Young-diagram inequalities for an SU(3) strip with five sites, three squares and one pendant site per cell

For each n ∈ ℤ, the sites aₙ, bₙ, cₙ, dₙ and fₙ have three states (colours), P swaps two sites, and

H = Σₙ [4 P(aₙ, bₙ) + 3 [P(aₙ, cₙ) + P(aₙ, dₙ) + P(cₙ, aₙ₊₁) + P(dₙ, aₙ₊₁) + P(cₙ, fₙ) + P(dₙ, fₙ)]].

Bound the ground-state energy per cell, e, in exact rationals.

Bounds and percentage ranges are rounded outwards (lower ends down, upper ends up). The gap and percentages come from the printed bounds.

Averaged over n, let x = ⟨P(aₙ, bₙ)⟩, y = ⟨P(aₙ, cₙ) + P(aₙ, dₙ) + P(cₙ, aₙ₊₁) + P(dₙ, aₙ₊₁)⟩/4 and z = ⟨P(cₙ, fₙ) + P(dₙ, fₙ)⟩/2, so that e = 4x + 12y + 6z. A block here is two groups of sites, with one coupling inside each and one between them. The sum P(A) of all swaps in a group equals Σ(column − row) over the boxes of its Young diagram, which has at most three rows and is written by row lengths. The swaps across are P(A; B) = P(A ∪ B) − P(A) − P(B), and α⊗β → γ gives the diagrams of A, B and A ∪ B. A block's lowest level, averaged over its images under the lattice's symmetries, is a linear inequality on the means, and a linear program combines these.

Single bonds give x ≥ −1, y ≥ −1 and z ≥ −1, so e ≥ −4 − 12 − 6 = −22. Such blocks of three gain nothing in x, y and z alone.

Blocks of four sites:
- P(a₁, a₂; c₁, d₁) is least for [11]⊗[2] → [211], at −2 + 1 − 1 = −2, tied with [2]⊗[11] → [211] and [2]⊗[2] → [22], so y ≥ −1/2 (the last optimum had −1).
- P(c₁, d₁; f₁, a₂) is least for [11]⊗[2] → [211], at −2 + 1 − 1 = −2, tied with [2]⊗[11] → [211] and [2]⊗[2] → [22], so y + z ≥ −1 (was −2).
Then e = 4x + 6y + 6(y + z) ≥ −4 − 3 − 6 = −13. An optimal point is x = −1, y = −1/2, z = −1/2.

Blocks of five sites:
- P(c₁, d₁, b₂, c₂; a₂) is least for [22]⊗[1] → [221], at −2 − 0 = −2, tied with [31]⊗[1] → [311], so x + 3y ≥ −2 (was −5/2).
Then e = 2x + 2(x + 3y) + 6(y + z) ≥ −2 − 4 − 6 = −12. An optimal point is x = −1, y = −1/3, z = −2/3.

Blocks of six sites:
- P(c₁, d₁, b₂, c₂, d₂; a₂) is least for [32]⊗[1] → [321], at 0 − 2 = −2, tied with [41]⊗[1] → [411], so x + 4y ≥ −2 (was −7/3).
Then e = (5/2)x + (3/2)(x + 4y) + 6(y + z) ≥ −5/2 − 3 − 6 = −23/2 = −11.5. An optimal point is x = −1, y = −1/4, z = −3/4.

All two-group blocks of up to six among seven consecutive sites (ordered a₁, b₁, c₁, d₁, f₁, a₂, …), with 16 unknowns, stay at −23/2.

From above, take products of antisymmetrized blocks. A swap is −1 inside one, and between blocks its mean is the chance of equal colours. Periods of 1 and 2 cells were searched.
- Single sites, repeated every cell: give colour 1 to a₁, f₁ and colour 2 to b₁, c₁, d₁. Then x = 0, y = 0 and z = 0, so e ≤ 0.
- Pairs, repeated every cell: antisymmetrize a₁b₁ in colours {1, 2}; give colour 1 to f₁ and colour 3 to c₁, d₁. Then x = −1, y = 0 and z = 0, so e ≤ −4.
- Up to three sites, repeated every two cells: antisymmetrize a₁b₁c₁ in a singlet, d₁f₁ in colours {1, 2}, a₂b₂ in colours {1, 3} and c₂d₂f₂ in a singlet. Then x = −1, y = (−1 + 6×1/3 + 1/4)/8 = 5/32 and z = (−3×1 + 1/3)/4 = −2/3, so e ≤ −49/8 = −6.125.

Numerically, weighted clusters of 9 sites certify e ≥ −10.099 (0.3 s for the best cluster tried), and a matrix-product state of bond dimension 32 certifies e ≤ −9.434 (2 s). The gap between the rational bounds −23/2 and −49/8 is 5.38, about 32% of the best upper bound's depth below the infinite-temperature energy of 22/3. By the numerical bounds, the rational lower bound's own error is 26 to 39% of that gap.

The matrix-product state has x = −0.9119, y = −0.2418 and z = −0.4808 (uncertified). Its excess over −23/2, which includes its own error, is the sum of each inequality's slack times its multiplier:

inequality | slack | multiplier | product
x ≥ −1 | 0.0881 | 5/2 | 0.2203
x + 4y ≥ −2 | 0.1209 | 3/2 | 0.1814
y + z ≥ −1 | 0.2774 | 6 | 1.6644

These products, from the rounded means, add up to 2.0661.

With coupling J on the y and z bonds, e = 4x + 4Jy + 2Jz. The inequalities above give:

J | optimal x, y, z | e ≥
0 to 8 | −1, −1/4, −3/4 | −4 − (5/2)J
8 to 16 | 0, −1/2, −1/2 | −3J